Band minimum with anisotropic spin–orbit coupling, in a rectangular lattice with plane group p2mm

A spin-½ particle in the infinite plane has H = p² + 0.8 p₁σy − 0.4 p₂σx + V, where p₁ and p₂ are the components of −i∇ along ∇x and across it (on the side of ∇y), and

V = 0.3 C₁ + 0.3 C₂ − 0.1 C₃
C₁ = cos y
C₂ = cos x cos y
C₃ = cos 2x

The coordinates are the phases bᵢ·r of the cell's reciprocal basis, so ∇² = ∂x² + 1.5∂y², with energies in units of ħ²b₁²/2m. Reciprocal vectors G = (h, j) have integer entries, and |G|² = h² + 1.5j². Bound its least energy E₁ over all Bloch vectors.

Bounds are rounded outwards (lower ones down, upper ones up), and squared distances are rounded up. Percentages come from the printed numbers.

Term by term, V ≥ v = −(0.3×1 + 0.3×1 + 0.1×1) = −0.7. First bound E₀, the least energy of p² + V, whose eigenfunction is positive and so fully symmetric.

function | t = p² | mean square
f₁ = 1 | 0 | 1
f₂ = cos x | 1 | 1/2
f₃ = cos y | 1.5 | 1/2
f₄ = cos x cos y | 2.5 | 1/4
f₅ = cos 2x | 4 | 1/2
f₆ = cos 2x cos y | 5.5 | 1/4
f₇ = cos 2y | 6 | 1/2
f₈ = cos x cos 2y | 7 | 1/4

C₁f₁ = f₃
C₂f₁ = f₄
C₃f₁ = f₅
Vf₁ = 0.3 f₃ + 0.3 f₄ − 0.1 f₅
C₁f₃ = (1/2) f₁ + (1/2) f₇
C₂f₃ = (1/2) f₂ + (1/2) f₈
C₃f₃ = f₆
Vf₃ = 0.15 f₁ + 0.15 f₂ − 0.1 f₆ + 0.15 f₇ + 0.15 f₈

Orthogonal to f₁ and f₃, p² + V ≥ t + v ≥ 1 − 0.7 = 0.3. So E = −0.045 is a lower bound if the Schur complement of p² + V − E on f₁ and f₃ is nonnegative. Each other function lowers that by at most the product of its couplings over t + v − E, which leaves [[a, b], [b, c]], with
a = 0.045 − 0.0225/1.845 − 0.005/3.345 ≥ 0.0313
c = 0.7725 − 0.01125/0.345 − 0.0025/4.845 − 0.01125/5.345 − 0.005625/6.345 ≥ 0.7363
b = 0.15
As a > 0 and ac ≥ b², E₀ ≥ −0.045. From above, f₁ + u f₃ has energy (0.3 u + 0.75 u²)/(1 + 0.5 u²), and u = −0.2 gives E₀ ≤ −0.029. More functions give −0.0412 ≤ E₀ ≤ −0.0411.

Without V the least energy is min [p² − 0.8 |p|] = −0.16, so E₁ ≥ −0.860. Multiplying the minimizing spinor plane wave by that eigenfunction gives E₁ ≤ E₀ − 0.16 ≤ −0.201. Completing squares, H = (p₁ + 0.4σy)² + (p₂ − 0.2σx)² − 0.2 + V. A gauge field, even a matrix one, can't bring the kinetic energy below that of the spinor's modulus, so this diamagnetic inequality gives E₁ ≥ E₀ − 0.2 ≥ −0.242. Or give a share s of p² to the spin terms and the rest to V, and add the two parts' least energies. These rows include the best of s = 0.1, 0.2, …, 0.9:

s | spin part ≥ | lattice part ≥ | E₁ ≥
0.4 | −0.400 | −0.071 | −0.471
0.6 | −0.267 | −0.110 | −0.377
0.8 | −0.200 | −0.218 | −0.418

V's symmetries, with the spin turned to match, and time reversal leave 1/4 of the zone, a quadrilateral with corners Γ = (0, 0), X = (1/2, 0), Y = (0, 1/2) and S = (1/2, 1/2). Keep 82 spinor waves, and use H ≥ p² − 0.8 |p| − 0.7 on the rest, with |p| ≥ |G| − max |k|, in a Schur complement at energy 0.7, to get a lower matrix. Cut the domain into cells, and let μ be the lower matrix's least eigenvalue at k, which is at most the lowest band there. For any point c, μ − |k − c|² is concave in k, so its least value at the corners bounds the whole cell. With rounded entries, eight triangles give E₁ ≥ −0.206:

corners | μ there | c | squared distance to c | least difference
Γ, Y, S | −0.050, 0.054, −0.004 | (0.23, 0.23) | 0.133, 0.163, 0.183 | −0.187
Γ, (1/4, 0), (1/4, 1/4) | −0.050, −0.183, −0.130 | (0.25, 0.05) | 0.067, 0.004, 0.060 | −0.190
(1/4, 0), (3/8, 0), (3/8, 1/8) | −0.183, −0.204, −0.188 | (0.38, 0.02) | 0.018, 0.001, 0.017 | −0.205
(1/4, 0), (3/8, 1/8), (1/4, 1/4) | −0.183, −0.188, −0.130 | (0.32, 0.07) | 0.013, 0.008, 0.054 | −0.196
(1/4, 1/4), (3/8, 1/8), (1/2, 1/4) | −0.130, −0.188, −0.132 | (3/8, 1/8) | 0.040, 0, 0.040 | −0.188
(1/4, 1/4), (1/2, 1/4), S | −0.130, −0.132, −0.004 | (0.38, 0.25) | 0.017, 0.015, 0.109 | −0.147
(3/8, 0), X, (3/8, 1/8) | −0.204, −0.194, −0.188 | (0.4, 0.02) | 0.002, 0.011, 0.018 | −0.206
(3/8, 1/8), X, (1/2, 1/4) | −0.188, −0.194, −0.132 | (0.45, 0.05) | 0.015, 0.007, 0.063 | −0.203

Ritz's value at about (0.398, 0), found by the bisection below, gives E₁ ≤ −0.203959. The slack is the distance to the best upper bound, as a share of E₀ − E₁ ≈ 0.163. Now bisect the worst cell repeatedly, each half keeping its parent's bound if that is better. Here the corner values and distances aren't rounded.

method | E₁ ≥ | slack | time
diamagnetic | −0.242 | 23% | –
sharing, s = 0.6 | −0.377 | 106% | –
two triangles | −0.228 | 15% | 13 ms
eight triangles | −0.20469 | 0.45% | 75 ms
30 triangles | −0.203961 | 0.0012% | 0.3 s

So −0.203961 ≤ E₁ ≤ −0.203959. At Γ the band is at least −0.050, so the minimum isn't there. The spin terms gain between 1.01 and 1.02 times what they do without V. At other couplings:

spin–orbit terms times | E₀ − E₁ | without V | a near-best k
0.5 | [0.040, 0.041] | 0.040 | (0.20, 0)
1 | [0.162, 0.163] | 0.160 | (0.40, 0)
1.5 | [0.365, 0.366] | 0.360 | (0.40, 0)